Exactly solvable pieces for the mixed-spin (2, 1) Heisenberg model on a partly triangle-decorated triakis triangular lattice, J = (2/3, 1/2, 3/4, 1)

Spins 2 (A sites) and 1 (B and C sites) sit on the infinite triakis triangular lattice with an extra site joined to both ends of each bond of one kind. Its 2D cell has nine sites (A, B1, B2, C1 to C6), and A(1,0) is A shifted by (1,0) cells. Each cell's 21 bonds form four symmetry classes:
class 1, J₁ = 2/3: A–A(1,0), A–A(0,1), A–A(1,−1) (original bonds, making a connected net)
class 2, J₂ = 1/2: A–B1, A–B1(−1,0), A–B1(0,−1), A–B2, A–B2(1,0), A–B2(0,1) (original bonds, making a connected net)
class 3, J₃ = 3/4: A–C1, A–C2, A–C3(−1,0), A–C4(0,−1), A–C5, A–C6 (making six-arm stars)
class 4, J₄ = 1: B1–C1, B1–C3, B1–C4, B2–C2(−1,0), B2–C5(0,−1), B2–C6 (making three-arm stars)
H = Σ J Sᵢ·Sⱼ counts each bond once, with ħ = 1. Bound the ground-state energy per site, e.

Decimal bounds are rounded outwards (lower ones down, upper ones up). Gaps and percentages come from the printed numbers.

Let cₖ be the mean of ⟨S·S⟩ over class k. The classes have 1/3, 2/3, 2/3 and 2/3 bonds per site, so e = (2/9)c₁ + (1/3)c₂ + (1/2)c₃ + (2/3)c₄. An operator inequality on a small piece, averaged over its symmetry copies, constrains c₁, c₂, c₃ and c₄ in any state. Minimizing e under such constraints gives a lower bound. A piece's sites are numbered as listed, and a sum of spins shares its letter with its quantum number.

Single bonds allow −6 ≤ c₁ ≤ 4 for spins 2 and 2, −3 ≤ c₂, c₃ ≤ 2 for spins 1 and 2 and −2 ≤ c₄ ≤ 1 for spins 1 and 1, so e ≥ −31/6, with the optimum c = (−6, −3, −3, −2).

Stars.
(a) On the four-arm star {B1, C1, C3, C4, A}, K = S₂+S₃+S₄+S₅ and T = S₁+K give S₁·K = (1/2)T(T+1) − (1/2)K(K+1) − 1, with minimum −6 at (K, T) = (5, 4) (next −5 at (4, 3), then −4 at (3, 2)). Its bonds 1–5 (class 2) and 1–2, 1–3, 1–4 (class 4) give c₂ + 3c₄ ≥ −6, which the last optimum's −9 violates.
(b) On the six-arm star {A, C1, C2, C5, C6, C3(−1,0), C4(0,−1)}, K = S₂+…+S₇ and T = S₁+K give S₁·K = (1/2)T(T+1) − (1/2)K(K+1) − 3, with minimum −14 at (K, T) = (6, 4) (next −12 at (5, 3), then −10 at (4, 2)). Its six bonds of class 3 give 6c₃ ≥ −14, which the last optimum's −18 violates.
(c) On the six-arm star {B1, C1, C3, C4, A, A(1,0), A(0,1)}, K = S₂+…+S₇ and T = S₁+K give S₁·K = (1/2)T(T+1) − (1/2)K(K+1) − 1, with minimum −10 at (K, T) = (9, 8) (next −9 at (8, 7), then −8 at (7, 6)). Its bonds 1–5, 1–6, 1–7 (class 2) and 1–2, 1–3, 1–4 (class 4) give 3c₂ + 3c₄ ≥ −10, which the last optimum's −15 violates.
(d) On the twelve-arm star {A, C1, C2, C5, C6, C3(−1,0), C4(0,−1), A(1,0), A(−1,0), A(0,1), A(0,−1), A(1,−1), A(−1,1)}, K = S₂+…+S₁₃ and T = S₁+K give S₁·K = (1/2)T(T+1) − (1/2)K(K+1) − 3, with minimum −38 at (K, T) = (18, 16) (next −36 at (17, 15), then −34 at (16, 14)). Its six class-1 and six class-3 bonds give 6c₁ + 6c₃ ≥ −38, which the last optimum's −54 violates.
By (a), (b), (c) and (d), e = (1/6)(c₂ + 3c₄) + (5/108)(6c₃) + (1/18)(3c₂ + 3c₄) + (1/27)(6c₁ + 6c₃) ≥ −1 − 35/54 − 5/9 − 38/27 = −65/18, now at c = (−4, −2, −7/3, −4/3).

Simplices.
(e) On the triangle {B1, C1, A}, T = S₁+S₂+S₃ gives S₁·S₂ + S₁·S₃ + S₂·S₃ = (1/2)T(T+1) − 5, with minimum −5 at T = 0 (next −4 at 1, then −2 at 2). Its bonds 1–3 (class 2), 2–3 (class 3) and 1–2 (class 4) give c₂ + c₃ + c₄ ≥ −5, which the last optimum's −17/3 violates.
(f) On the tetrahedron {B1, A, A(1,0), A(0,1)}, T = S₁+S₂+S₃+S₄ gives S₁·S₂ + S₁·S₃ + S₁·S₄ + S₂·S₃ + S₂·S₄ + S₃·S₄ = (1/2)T(T+1) − 10, with minimum −10 at T = 0 (next −9 at 1, then −7 at 2). Its bonds 2–3, 2–4, 3–4 (class 1) and 1–2, 1–3, 1–4 (class 2) give 3c₁ + 3c₂ ≥ −10, which the last optimum's −18 violates.
The new optimum also rests on a piece of an earlier kind.
(g) On the three-arm star {B1, C1, C3, C4}, K = S₂+S₃+S₄ and T = S₁+K give S₁·K = (1/2)T(T+1) − (1/2)K(K+1) − 1, with minimum −4 at (K, T) = (3, 2) (next −3 at (2, 1), then −2 at (1, 0)). Its three bonds of class 4 give 3c₄ ≥ −4, which the last optimum's −4 just meets.
By (g), (b), (e) and (f), e = (5/27)(3c₄) + (7/108)(6c₃) + (1/9)(c₂ + c₃ + c₄) + (2/27)(3c₁ + 3c₂) ≥ −20/27 − 49/54 − 5/9 − 20/27 = −53/18, now at c = (−2, −4/3, −7/3, −4/3).

Complete multipartite pieces gain nothing, as c = (−2, −4/3, −7/3, −4/3) still satisfies all 7 inequalities kept for these pieces, which aren't listed here.

Pieces with weighted inner bonds.
(h) On the triangle {A, B1, C1}, K = S₂+S₃ and T = S₁+K give S₁·K + 3S₂·S₃ = (1/2)T(T+1) + K(K+1) − 9, with minimum −6 at (K, T) = (0, 2) and (1, 1) (next −4 at (1, 2), then −3 at (2, 0)). Its bonds 1–2 (class 2), 1–3 (class 3) and 2–3 (class 4), counted with their weights, give c₂ + c₃ + 3c₄ ≥ −6, which the last optimum's −23/3 violates.
(i) On the triangle {C1, B1, A}, K = S₂+S₃ and T = S₁+K give 3S₁·K + S₂·S₃ = (3/2)T(T+1) − K(K+1) − 7, with minimum −10 at (K, T) = (2, 1) and (3, 2) (next −9 at (1, 0), then −6 at (1, 1)). Its bonds 2–3 (class 2), 1–3 (class 3) and 1–2 (class 4), counted with their weights, give c₂ + 3c₃ + 3c₄ ≥ −10, which the last optimum's −37/3 violates.
(j) On the 5-site piece {B1, A, C1, A(1,0), A(0,1)}, K = S₁+S₂, L = S₄+S₅, M = S₃+L and T = K+M give 3K·M + 3S₄·S₅ + 4S₁·S₂ = (3/2)T(T+1) − (3/2)M(M+1) + (3/2)L(L+1) + (1/2)K(K+1) − 34, with minimum −37 at (K, L, M, T) = (2, 1, 2, 0), (2, 2, 3, 1), (3, 2, 3, 0) and (3, 3, 4, 1) (next −36 at (1, 0, 1, 0) and (1, 1, 2, 1)). Its bonds 2–4, 2–5, 4–5 (class 1), 1–2, 1–4, 1–5 (class 2), 2–3 (class 3) and 1–3 (class 4), counted with their weights, give 9c₁ + 10c₂ + 3c₃ + 3c₄ ≥ −37, which the last optimum's −127/3 violates.
(k) On the three-triangle windmill {A, A(1,0), A(0,1), A(−1,0), A(−1,1), A(0,−1), A(1,−1)}, K = S₂+S₃, L = S₄+S₅, M = S₆+S₇, N = K+L+M and T = S₁+N give 3S₁·N + 2S₆·S₇ + 2S₄·S₅ + 2S₂·S₃ = (3/2)T(T+1) − (3/2)N(N+1) + M(M+1) + L(L+1) + K(K+1) − 45, with minimum −60 at (K, L, M, N, T) = (2, 2, 2, 6, 4), (2, 2, 3, 7, 5), (2, 3, 3, 8, 6) and (3, 3, 3, 9, 7) (next −58), up to swapping like groups of sites. Its nine bonds of class 1, counted with their weights, give 24c₁ ≥ −60, which the last optimum's −48 satisfies.
By (h), (i), (j) and (k), e = (1/12)(c₂ + c₃ + 3c₄) + (41/324)(c₂ + 3c₃ + 3c₄) + (1/81)(9c₁ + 10c₂ + 3c₃ + 3c₄) + (1/216)(24c₁) ≥ −1/2 − 205/162 − 37/81 − 5/18 = −5/2, now at c = (−5/2, −1/2, −2, −7/6).

Trial states give upper bounds.
Point the spins in a plane, with A at 0°, B1 at 0°, B2 at 0°, C1 at 180°, C2 at 135°, C3 at 105°, C4 at 255°, C5 at 225°, C6 at 180°, and turn them by 240° and 120° per cell along the two axes. Then c₁ = 4cos 120°, c₂ = (2/3)cos 0° + (4/3)cos 120°, c₃ = (4/3)cos 135° + (2/3)cos 180° and c₄ = (2/3)cos 105° + (1/3)cos 180°, so e ≤ −1.5864.
Put C1, C2, C4, C5 and C6 down and A, B1, B2 and C3 up, reversing with each step along the first axis. Then 2 of 3, 2 of 6, 6 of 6 and 4 of 6 bonds are antiparallel, so c = (−4/3, 2/3, −2, −1/3) and e ≤ −35/27 < −1.2962.
On each antiparallel bond of class 4, with i up and j down, now apply exp(−2iθ SˣᵢSʸⱼ), and write s = sin θ, u = cos θ. These gates commute, and a partner of spin S shortens a site's mean spin by u^(2S). Summing 2S over a site's partners gives m = 0 (A, C2, C3), 4 (B1, B2) and 2 (C1, C4, C5, C6). With g = uᵐ⁻¹, a gated bond's ⟨S·S⟩ is multiplied by gᵢgⱼ + s(gᵢ + gⱼ), and any other's by u^(2S) for each partner that its ends don't share:
  c₁ = −4/3
  c₂ = (2/3)u⁴
  c₃ = −2/3 − (4/3)u²
  c₄ = −(1/3)u⁴ − (2/3)su − (2/3)su³
At s = 0.38, c ≈ (−4/3, 0.4880, −1.8075, −0.6788) and e ≤ −1.4899.
Or isolate the two-arm star {A, C1, C2} and the two-arm stars {B1, C3, C4} and {B2, C6, C5(0,−1)}, repeated in every cell. Rotation-averaged ground states make all other bonds vanish. On {A, C1, C2}, K = S₂+S₃ and T = S₁+K give (3/4)S₁·K = (3/8)T(T+1) − (3/8)K(K+1) − 9/4, with minimum −9/2 at (K, T) = (2, 0). On {B1, C3, C4}, K = S₂+S₃ and T = S₁+K give S₁·K = (1/2)T(T+1) − (1/2)K(K+1) − 1, with minimum −3 at (K, T) = (2, 1). So e ≤ (−9/2 − 2 × 3)/9 = −7/6 < −1.1666.

Each row keeps the pieces above it, except in the last column. Gaps run from the exact fractions above to the −1.5864 of the coplanar state, relative to its magnitude.
pieces added | inequalities kept for these pieces (the strongest for each left side) | e ≥ | gap | e ≥ from these and single bonds
single bonds | 8 | −5.1667 | 226% | −5.1667
stars | 14 | −3.6112 | 128% | −3.6112
simplices | 4 | −2.9445 | 86% | −3.5000
complete multipartite pieces | 7 | −2.9445 | 86% | −4.5556
pieces with weighted inner bonds | 264 | −2.5000 | 58% | −2.5000
The last column also rests on:
  3c₁ ≥ −9, from equal weights on the triangle {A, A(1,0), A(0,1)}
  4c₂ ≥ −10, from equal weights on the square {B1, B2(1,0), A, A(1,0)} (opposite corners first)
  2c₁ + 2c₂ + c₃ + c₄ ≥ −18, from equal weights on the complete bipartite graph of 2 + 3 sites {B1, A, C1, A(1,0), A(0,1)}
  for simplices, e = (1/6)c₃ + (1/3)c₄ + (2/27)(3c₁) + (1/3)(c₂ + c₃ + c₄) ≥ −1/2 − 2/3 − 2/3 − 5/3 = −7/2
  for complete multipartite pieces, e = (7/18)c₃ + (5/9)c₄ + (1/36)(4c₂) + (1/9)(2c₁ + 2c₂ + c₃ + c₄) ≥ −7/6 − 10/9 − 5/18 − 2 = −41/9
Of the inequalities kept in all rows together, 275 aren't printed above, as no bound in the table needs them.

So −2.5000 ≤ e ≤ −1.5864. The coplanar state, with c ≈ (−2, 0, −1.6095, −0.5059), leaves slack 2.8728 in (h), 3.6538 in (i), 12.6538 in (j) and 12.0000 in (k). Multiplied by 1/12, 41/324, 1/81 and 1/216, that is 26%, 51%, 17% and 6% of the gap of 0.9136. With e ≤ −1.5864, single bonds and the lettered inequalities force −2.500 ≤ c₁ ≤ 2.612; −2.334 ≤ c₃ ≤ 0.531; −1.334 ≤ c₄ ≤ 0.980.

Varying J₁ alone also uses:
  24c₁ + 34c₂ + 9c₃ + 9c₄ ≥ −106, from weights 16 (1–2), 9 (1–3, 1–4, 1–5, 2–3, 2–4, 2–5) and 6 (4–5) on the 5-site piece {B1, A, C1, A(1,0), A(0,1)}
  6c₂ + 3c₃ + 6c₄ ≥ −17, from weights 2 (1–2, 1–3, 1–4, 1–5, 1–6, 1–7) and 1 (2–3, 4–5, 6–7) on the three-triangle windmill {B1, C1, A, C3, A(1,0), C4, A(0,1)}
The bound is then a broken line:
J₁ | optimal c | e ≥
0 to 8/31 | (−211/96, −3/4, −2, −13/12) | −71/36 − (211/288)J₁
8/31 to 1/3 | (−17/7, −4/7, −2, −8/7) | −41/21 − (17/21)J₁
1/3 to 2 | (−5/2, −1/2, −2, −7/6) | −35/18 − (5/6)J₁